Delsarte–Yudin bounds for 57 particles on the sphere S² with the dome-shaped repulsion max(0, 1 − (r/1.4)²)²

N = 57 classical particles lie on the unit sphere in ℝ³, and r is the chord between two. The energy E sums max(0, 1 − (r/1.4)²)² over all 1596 pairs, and E₀ is its minimum. Particles may coincide.

Bounds are rounded outwards (lower ones down, upper ones up). Gaps and the slack on the trial come from the printed bounds, and shares of the slack are rounded so that they add up.

Write max(0, 1 − (r/1.4)²)² as f(t), with t = x·y = 1 − r²/2. The zonal polynomials of S² are P₁ = t, P₂ = (3t² − 1)/2, P₃ = (5t³ − 3t)/2, P₄ = (35t⁴ − 30t² + 3)/8, P₅ = (63t⁵ − 70t³ + 15t)/8, … By the addition theorem, each structure factor S_k = 1 + (2/57) Σ_pairs P_k(t) is a sum of squares. For h = Σ c_k P_k,
E = 1624.5 c₀ − 28.5 h(1) + Σ_pairs (f − h) + 28.5 Σ_(k≥1) c_k S_k,
so E₀ ≥ 1624.5 c₀ − 28.5 h(1) if h ≤ f and c₁, c₂, … ≥ 0. Numerically f = 0.163 + 0.370 P₁ + 0.334 P₂ + 0.152 P₃ + 0.00390 P₄ − 0.0297 P₅ − 0.00211 P₆ + 0.0121 P₇ + … The negative P₅ term rules out h = f.

Linear programs find h, and interval arithmetic proves h ≤ f. The dual optimum (uncertified) gives a particle w partners at each contact point t, and its first negative S_k shows the least degree worth trying next. Up to degree 1 nothing beats h = 0 noticeably.
degree | t (w) with w ≥ 0.01 | f(t) | lower bound | next S_k ≤ −0.002 (k ≤ 30) | seconds
2 | −1 (14), 0.309 (42) | 0, 0.087 | 104 | S₃ = −29 | 0.03
3 | −0.73 (19.3), 0.227 (30.6), 1 (6.1) | 0, 0.045, 1 | 214.01 | S₇ = −2.7 | 0.04
7 | −0.766 (17), −0.434 (1.5), 0.2 (30.9), 1 (6.5) | 0, 0, 0.034, 1 | 215.16 | S₁₁ = −1.1 | 0.05
11 | −0.758 (17.7), −0.307 (1.1), 0.189 (24.2), 0.254 (6.6), 1 (6.5) | 0, 0, 0.03, 0.057, 1 | 215.27 | – | 0.06

The best of 300 descents puts the particles on 9 sites, to within r = 0.02: 6 sites holding 7, 1 site holding 6, 1 site holding 5 and 1 site holding 4. Between sites t runs from −0.772 to 0.409. Its S_k start 0.0036, 0.0086, 0.057, 2.9, 22, 4.5, 0.11. Its verified energy gives 215.27 ≤ E₀ ≤ 218.47. Random positions average 260.68, so the correlation energy (the amount that the upper bound saves) is 42.21. Relative to the correlation energy, the gap is 271% at degree 2, 11% at 3, 7.8% at 7 and 7.6% at 11.

A short certificate is exactly
h = 0.14996 + 0.3518 P₁ + 0.3073 P₂ + 0.1513 P₃ + 0.0121 P₆ + 0.0274 P₇,
with h ≤ f proved on 16 subintervals. It has h(1) = 0.99986 against f(1) = 1, so E₀ ≥ 215.11. Its slack on the trial is 3.36. From unrounded values, the S_k supply 59.5% of that, including S₂ (2.2%), S₃ (7.4%), S₆ (46.3%) and S₇ (2.5%). The table shares out the rest, assigning the trial's pairs to the nearest local minimum of f − h.
t | P₁, P₂, P₃, P₆, P₇ | f | h | pairs | share of slack
−0.765 | −0.765, 0.378, 0.028, −0.321, 0.096 | 0 | −0.00003 | 504 | 4.4%
−0.434 | −0.434, −0.217, 0.447, 0.322, −0.071 | 0 | −0.00002 | 74 | 0.8%
0.199 | 0.199, −0.441, −0.279, −0.083, −0.293 | 0.03336 | 0.03335 | 861 | 34.6%
1 | 1, 1, 1, 1, 1 | 1.00000 | 0.99986 | 157 | 0.7%

The same h gives E₀ ≥ 0.07498N² − 0.49993N for every N.
N | lower | trial's sites × occupancy | upper
55 | 199.31 | 3×7 + 4×6 + 2×5 | 202.73
56 | 207.14 | 4×7 + 3×6 + 2×5 | 210.42
57 | 215.11 | 6×7 + 1×6 + 1×5 + 1×4 | 218.47
58 | 223.23 | 6×7 + 1×6 + 2×5 | 226.48
59 | 231.50 | 2×8 + 4×7 + 3×5 | 235.19

Must particles come close? If all pairs have r ≥ r₀, h ≤ f is only needed there, and degree 30 gives E ≥ 215.63 for r₀ = 0.05, E ≥ 216.95 for r₀ = 0.1 and E ≥ 224.55 for r₀ = 0.2. The last exceeds the upper bound, so every ground state has a pair with r < 0.2.